A Delsarte–Yudin test of the axes through a cyclic code of length 9 and dimension 5 over GF(3) as a ground state of 1/(r² + 1) on ℝP¹⁷

N = 243 undirected axes in ℝ¹⁸ act as classical particles. Two at an angle θ have the distance r = sin θ. The energy E sums 1/(r² + 1) over all 29403 pairs, and E₀ is its minimum. The candidate is the axes through the sequences of length 9 over GF(3) that obey the linear recurrence with characteristic polynomial z⁵ + z⁴ + z³ + 2z² + 2z + 2, with each symbol replaced by a vertex of an equilateral triangle centred at 0 and the whole vector normalized.

Bounds are rounded outwards (lower ones down, upper ones up). Unlike other decimals, differences from a bound (also as percentages) use its printed value.

Words that differ in w places have the inner product 1 − (1/6)w. The code is linear, and listing it gives each word's partners as 6 at w = 3, 54 at w = 4, 66 at w = 6, 108 at w = 7, 8 at w = 9. For axes these inner products are squared.

With t = cos²θ, a pair has f(t) = 1/(2 − t). The zonal polynomials of ℝP¹⁷ are P₁ = (18t − 1)/17, P₂ = (440t² − 120t + 3)/323, P₃ = (4576t³ − 2640t² + 330t − 5)/2261, … Decimals are calculated from unrounded values, and then rounded.
t | partners n | f | P₁ | P₂ | P₃
0 | 66 | 1/2 | −1/17 | 3/323 | −5/2261
1/36 | 108 | 36/71 | −1/34 | 1/52326 | 232/235467
1/9 | 54 | 9/17 | 1/17 | −397/26163 | 3901/1648269
1/4 | 14 | 4/7 | 7/34 | 1/646 | −16/2261
So E/N = ½ Σ n f = 150089/2414. The candidate's structure factors S_k = 1 + Σ n P_k are S₁ = 0, S₂ = 264/323, S₃ = 20129/20349, so it's a 1-design. Any configuration's S_k are sums of squares, and for h = Σ c_k P_k,
2E/N = 243c₀ − h(1) + Σ n (f − h) + Σ_(k≥1) c_k S_k.
A bound needs h ≤ f and c₁, c₂, … ≥ 0.

Interpolating f at its own 0, 1/36, 1/36, 1/9, 1/9, 1/4, 1/4 gives Newton coefficients 1/2, 18/71, 648/5041, 5832/85697, 52488/1456849, 0.02058768, 0.01176439, and h = 0.5150699 + 0.2744731 P₁ + 0.1270456 P₂ + 0.05249852 P₃ + 0.01926592 P₄ + 0.005713891 P₅ + 0.000990897 P₆. It proves E₀/N ≥ 62.0834, and misses the candidate by (c₂S₂ + c₃S₃ + c₄S₄ + c₅S₅ + c₆S₆)/2 ≈ 0.091.

In an ideal 2-design, the 242 partners would have Σt = 25/2, Σt² = 41/40. Radau quadrature puts them at 0 and the root of 500t − 41, that is at 0, 0.082, with weights 89.56, 152.44. Let h touch f nearby. The divided differences of f at 0, 1/7, 1/7 are
order 0: 1/2, 7/13, 7/13
order 1: 7/26, 49/169
order 2: 49/338
Newton's products expand as
t = 1/18 + (17/18) P₁
t(t − 1/7) = 1/2520 + (85/693) P₁ + (323/440) P₂
So h = 6963/13520 + (2023/7436) P₁ + (15827/148720) P₂. The slack f − h = (49/338)t(t − 1/7)²/(2 − t) is nonnegative on [0, 1). Hence E₀/N ≥ (243c₀ − h(1))/2 = (243 × 6963/13520 − 151/169)/2, and
62.1275 ≤ E₀/N ≤ 62.1744.

These bounds differ by 0.0469, which is 31% of the 0.149 saved over random positions. Of the slack, 3.1% comes from t = 1/36, 0.5% from t = 1/9, 3.6% from t = 1/4 and 92.8% from S₂.

Lower degrees give 62.103 (degree 1, contacts at 0.052).